Sturmian bounds for Li₂He₂H₃¹²⁺ as a piece of the triangular lattice

Nuclei 1–7, of charges 1, 3, 2, 1, 2, 3, 1, are fixed in the xy plane at (0,0), (1,1), (1,3), (2,2), (3,1), (3,3) and (4,4), with x in units of 0.4 and y in units of 0.4√3. An electron in ℝ³, at distances r₁, …, r₇ from them, has H = −½Δ − 1/r₁ − 3/r₂ − 2/r₃ − 1/r₄ − 2/r₅ − 3/r₆ − 1/r₇ in atomic units. We enclose its ground energy E.

Bounds are rounded outwards (lower ones down, upper ones up), and the ratios Mv/v up for E's lower bound and down for its upper one. Gaps and percentages of −E come from the printed bounds.

The point group C₂h makes the sites within {1,7}, {2,6} and {3,5} equivalent. The table gives the distances Rᵢⱼ, the potential of the other charges Zⱼ, and ⟨H⟩ (rounded up) in each nucleus's own 1s orbital. Distances, overlaps and matrices are shown rounded, but used unrounded.
site | to 1 | to 2 | to 3 | to 4 | to 5 | to 6 | to 7 | Σ Zⱼ/Rᵢⱼ | 1s energy
1 | 0 | 0.8 | 2.12 | 1.6 | 1.39 | 2.4 | 3.2 | 8.33 | −7.10
2 | 0.8 | 0 | 1.39 | 0.8 | 0.8 | 1.6 | 2.4 | 8.74 | −13.0
3 | 2.12 | 1.39 | 0 | 0.8 | 1.6 | 0.8 | 1.39 | 9.61 | −11.0
4 | 1.6 | 0.8 | 0.8 | 0 | 0.8 | 0.8 | 1.6 | 13.8 | −9.57
Site 2 gives E ≤ −13.0, and merging all 13 units of charge gives E ≥ −84.5.

In the inner product of −½Δ + k²/2, k/rᵢ = Σₙ Pᵢₙ/n, where Pᵢₙ projects on the n² Sturmians of shell n about site i (hydrogen orbitals, all with exponent k). So H ≥ −k²/2 exactly when K = Σ ZᵢPᵢₙ/n is at most k (Birman–Schwinger). Past shell N, replacing 1/n by 1/(N+1) raises K and gives a lower bound on E, while replacing it by 0 gives an upper bound. As Σₙ Pᵢₙ = 1, either leaves a finite matrix.

For N = 1, K ≤ 6.5 + ½Σ ZᵢPᵢ₁, and that sum's nonzero eigenvalues are those of Mᵢⱼ = S(Rᵢⱼ)Zⱼ, with the overlap S(R) = (1+kR)e^(−kR). For a positive v, the top one lies between the least and greatest (Mv)ᵢ/vᵢ (Collatz–Wielandt). At k = 8.1, S(0.8) = 0.011 and the rest are under 0.0005. Here are M, with its columns summed over equivalent sites, and a v:
M | 1,7 | 2,6 | 3,5 | 4 | v | Mv/v
1 | 1.000 | 0.034 | <0.001 | <0.001 | 1 | 1.035
2 | 0.011 | 3.000 | 0.023 | 0.011 | 1 | 3.047
3 | <0.001 | 0.035 | 2.000 | 0.011 | 1 | 2.047
4 | <0.001 | 0.069 | 0.046 | 1 | 1 | 1.115
So K ≤ 6.5 + 3.047/2 ≤ 8.1, and E ≥ −32.805.
For the upper bound, K ≥ Σ ZᵢPᵢ₁. At k = 3.55, S(0.8) = 0.224, S(1.39) = 0.043, S(1.6) = 0.023, S(2.12) = 0.0046, S(2.4) = 0.0019 and the rest are under 0.0005. Here are M, with its columns summed over equivalent sites, and a v:
M | 1,7 | 2,6 | 3,5 | 4 | v | Mv/v
1 | 1.000 | 0.679 | 0.096 | 0.023 | 1 | 4.749
2 | 0.226 | 3.068 | 0.535 | 0.224 | 5 | 3.569
3 | 0.048 | 0.803 | 2.046 | 0.224 | 3 | 3.623
4 | 0.046 | 1.346 | 0.897 | 1 | 3 | 4.156
So K reaches 3.569 ≥ 3.55, and E ≤ −6.30125.

More shells, with k tuned, give these bounds in interval arithmetic. Only functions invariant under C₂h are needed, as the ground state is positive.
N | functions | tail 13/(N+1) | lower | upper | gap/(−E) | time
1 | 4 | 13/2 | −32.1 | −6.4 | 183% | 20 ms
2 | 14 | 13/3 | −20.3 | −8.9 | 81% | 20 ms
3 | 36 | 13/4 | −16.4 | −11.1 | 38% | 20 ms
4 | 70 | 13/5 | −15.0 | −12.5 | 18% | 30 ms
6 | 196 | 13/7 | −14.30 | −13.63 | 4.8% | 60 ms
8 | 420 | 13/9 | −14.17 | −13.91 | 1.9% | 0.2 s
12 | 1274 | 1 | −14.104 | −14.030 | 0.53% | 1.6 s
14 | 1960 | 13/15 | −14.095 | −14.046 | 0.35% | 4.2 s
From N = 8 to 14 the gap falls like N^−3.0. The upper bound passes site 2's −13.0 by N = 6. An uncertified Ritz calculation in 337 Gaussians gives −14.077.

A cut only misprices the weight beyond it. Here, uncertified, are the N = 14 trial state's weights ⟨Pᵢₙ⟩ in percent, the Gaussians' ⟨1/rᵢ⟩ = −∂E/∂Zᵢ, and the same derivative of the N = 2 lower bound.
site | n=1 | 2 | 3 | 4 | 5 | 6 | n>6 | ⟨1/rᵢ⟩ | at N=2
1 | 0.5 | 4.1 | 13.8 | 20.4 | 16.3 | 11.7 | 33.2 | 0.714 | 2.06
2 | 26.9 | 17.7 | 15.1 | 13.7 | 11.7 | 7.0 | 7.9 | 1.65 | 4.05
3 | 8.3 | 19.6 | 27.1 | 19.3 | 12.8 | 6.2 | 6.7 | 1.21 | 2.10
4 | 22.2 | 33.0 | 29.3 | 8.3 | 3.7 | 0.4 | 3.1 | 1.72 | 2.11
So ⟨−½Δ⟩ ≈ −14.08 + 2×0.714 + 6×1.65 + 4×1.21 + 1.72 ≈ 3.8. Cutting only some sites from 8 shells to 2 drops the lower bound from −14.17 to −15.71 for {2,6} (11% of −E), −15.36 for {3,5} (8.5%), −15.13 for {1,7} (6.8%) and −14.27 for {4} (0.71%).

Changing the charge of {1,7}, at N = 8:
charge | E
0.25 | [−13.08, −12.91]
0.5 | [−13.44, −13.24]
0.75 | [−13.80, −13.58]
1 | [−14.17, −13.91]
1.25 | [−14.54, −14.24]
1.5 | [−14.91, −14.58]
E is concave in it, with slope −2⟨1/r₁⟩. So the chords from 1 to 0.25 and 1.5 prove 0.55 ≤ ⟨1/r₁⟩ ≤ 1.00.